Is Seidl's plan optimal for four particles with a Lorentzian repulsion?

On a continuous line, the unit cells from x = 0 to 11 have constant densities ρ = A 0.5, B 0.6, C 0.4, D 0.2, E 0.1, F 0.2, G 0.4, H 0.6, J 0.5, K 0.3, L 0.2. Pairs at distance d repel with w = 4/(d² + 4). V is the least mean repulsion of any plan, a joint distribution of the 4 positions with density ρ.

Bounds on V are rounded outwards (lower ones down, upper ones up), and percentages come from the printed numbers. Numbers after “at least” are rounded down, and those after “within” up.

With ∫xρ = 20.7 and ∫x²ρ ≈ 150.73, the mean d² of a pair is at most (2/3)(150.73 − 428.49/4) ≈ 29.1, which would need a fixed centre of mass. As w is falling and convex in d², V ≥ 0.725.

The running totals of ρ are 0.5, 1.1, 1.5, 1.7, 1.8, 2, 2.4, 3, 3.5, 3.8, 4. Seidl's plan puts particles where they reach t, t + 1, t + 2 and t + 3, for t uniform in (0, 1), moving linearly through
t | positions | repulsion, at the unrounded positions
0 | 0, 1.83, 6, 8 | 1.485
0.1 | 0.2, 2, 6.25, 8.2 | 1.498
0.4 | 0.8, 2.75, 7, 8.8 | 1.498
0.5 | 1, 3, 7.17, 9 | 1.485
0.7 | 1.33, 4, 7.5, 9.67 | 1.327
0.8 | 1.5, 5, 7.67, 10 | 1.315
1 | 1.83, 6, 8, 11 | 1.273
Integrating over t gives V ≤ 1.41510. The plan would be optimal if w were convex in d, but w is concave below d ≈ 1.15. The tangent at d = 2 stays under w down to 0, and using it on that stretch makes w convex and gives V ≥ 1.41395. The two differ because neighbours come within 1.80.

A plan on cell centres becomes a continuous one, with the same distances, when all particles slide together across their cells. This one gives V ≤ 1.464:
probability | cells | d | repulsion, rounded
0.1 | ABGJ | 1, 6, 8, 5, 7, 2 | 0.800 + 0.100 + 0.059 + 0.138 + 0.075 + 0.500 = 1.672
0.3 | ACGJ | 2, 6, 8, 4, 6, 2 | 0.500 + 0.100 + 0.059 + 0.200 + 0.100 + 0.500 = 1.459
0.1 | ACHJ | 2, 7, 8, 5, 6, 1 | 0.500 + 0.075 + 0.059 + 0.138 + 0.100 + 0.800 = 1.672
0.2 | BDHK | 2, 6, 8, 4, 6, 2 | 0.500 + 0.100 + 0.059 + 0.200 + 0.100 + 0.500 = 1.459
0.1 | BEHK | 3, 6, 8, 3, 5, 2 | 0.308 + 0.100 + 0.059 + 0.308 + 0.138 + 0.500 = 1.413
0.2 | BFHL | 4, 6, 9, 2, 5, 3 | 0.200 + 0.100 + 0.047 + 0.500 + 0.138 + 0.308 = 1.293

For a lower bound, take any plan and round each coordinate up or down at random, independently and without bias, to a mesh of spacing h. That adds a variance of h²/6 on average, so if w″ ≤ κ the repulsion rises by at most κh²/6 for each pair, or κh² in all. Here w″ peaks at d² = 4, and κ = 0.125 suffices. Whatever the plan, each cell's weight goes equally to its ends, giving node occupations m. So for any potential u on the nodes, the rounded plan costs at least the mesh bound, Σmu + min(repulsion − Σu), minimized over all their configurations. For h = 1, with an optimal u rounded:
x = 0, 1, 2, 3, 4, 5, 6, 7, 8, 9, 10, 11: m = 0.25, 0.55, 0.5, 0.3, 0.15, 0.15, 0.3, 0.5, 0.55, 0.4, 0.25, 0.1; u = 0.166, 0.507, 0.651, 0.438, 0.391, 0.429, 0.576, 0.789, 0.849, 0.508, 0.266, 0
Rounded down, Σmu is 2.2042 and the minimum is −0.7834, with particles at 2, 6, 8 and 11.

Finer meshes, with upper bounds from sliding plans across cells of side h (the best of which stands for V in gap/V), give
h | nodes | mesh bound | κh², rounded up | V ≥ | V ≤ | gap/V | time
1 | 12 | 1.420 | 0.125 | 1.295 | 1.464 | 12% | 0.02 s
1/2 | 23 | 1.415 | 0.032 | 1.383 | 1.431 | 3.4% | 0.04 s
1/4 | 45 | 1.4154 | 0.0079 | 1.4075 | 1.4188 | 0.80% | 0.2 s
1/8 | 89 | 1.41517 | 0.00196 | 1.41321 | 1.41603 | 0.20% | 2 s

The best of these bounds are 1.41395 ≤ V ≤ 1.41510, so Seidl's plan is within 0.082%, but not proved optimal. Changing the range in w = s/(d² + s), and taking the better of the mesh h = 1/8 and the bounds from Seidl's plan:
s | V ≥ | V ≤ | Seidl's plan | which is
0.25 | 0.1440 | 0.1441 | 0.1441 | optimal, as the tangent at d = 0.5 leaves w unchanged at all its distances
1 | 0.5064 | 0.5065 | 0.5065 | optimal, as the tangent at d = 1 leaves w unchanged at all its distances
9 | 2.22165 | 2.22330 | 2.22425 | too high by at least 0.042%
36 | 3.7864 | 3.7871 | 3.8256 | too high by at least 1.0%